Sharing out the kinetic energy in Li₂H⁶⁺ as an evenly spaced chain

Nuclei 1–3, of charges 3, 1, 3, are fixed on the z axis at 0, 1 and 2. An electron in ℝ³, at distances r₁, r₂, r₃ from them, has H = −½Δ − 3/r₁ − 1/r₂ − 3/r₃ in atomic units. How well do fragments of fewer than 3 nuclei bound its ground energy E from below?

Bounds are rounded outwards (lower ones down, upper ones up). Gaps, and the percentages of them closed, come from the printed bounds.

The point group D∞h makes the sites within {1,3} equivalent. The distances are
site | to 1 | to 2 | to 3
1 | 0 | 1 | 2
2 | 1 | 0 | 1

If H is an average of Hamiltonians with charges on fewer sites, E is at least the average of their ground energies, since H's ground state is a trial state for each of these fragments. If each fragment's weight is shared among its images under D∞h, it's enough to match the total charges 6 on {1,3} and 1 on {2}. Single atoms do best with charge 7 each and the weights 6/7 and 1/7, which gives E ≥ −24.5. For more sites, a search with linear programs picks weights, and charges in steps of 0.5. Pairs are certified in spheroidal coordinates.

With nearest-neighbour pairs:
−½Δ − 6/r₁ − 1/r₂ (sites 1 apart) ≥ −19.01, weight 1
Its images average to H, so E ≥ −19.01.

With all pairs:
−½Δ − 3.5/r₁ − 3.5/r₂ (sites 1 apart) ≥ −10.38, weight 2/7
−½Δ − 3.5/r₁ − 3.5/r₃ (sites 2 apart) ≥ −7.95, weight 5/7
The charges add up: (2/7)(3.5) + (5/7)(7) = 6 on {1,3}; (2/7)(3.5) = 1 on {2}. So E ≥ −(2/7)(10.38) − (5/7)(7.95) ≥ −8.65.

All 3 nuclei together, with 20 Sturmian shells each, give −7.261 ≤ E ≤ −7.237 in 0.3 s. Gaps are measured from −7.237.
fragments | site sets tried | lower | gap/(−E) | previous gap closed | added time
atoms | 2 | −24.5 | 239% | – | –
nearest-neighbour pairs | 1 | −19.01 | 163% | 32% | 0.3 s
all pairs | 2 | −8.65 | 20% | 88% | 0.1 s

By weight, the chosen pairs are 1.71 apart, against 1.33 over all 3 pairs. Searching again without one pair and its equivalents takes −8.65 to −19.01 for {1,3} and −9.54 for {1,2}. The pair bound lets each fragment choose its own state, with these uncertified moments:
state | ⟨−½Δ⟩ | ⟨1/r⟩ at 1,3 | ⟨1/r⟩ at 2
{1,2}, charges 3.5, 3.5 | 5.50 | 2.27 | 2.27
{1,3}, charges 3.5, 3.5 | 5.82 | 1.97 | –
all 3 | 3.9 | 1.65 | 1.23
On average they pay 5.73 of kinetic energy for 14.4 of attraction, where the real state pays 3.9 for 11.1.

The nuclei repel by at least 10.50, so the −8.65 from all pairs, unlike the atoms' bound, puts this geometry above −4.5, the energy of Li²⁺ and 2 distant bare nuclei.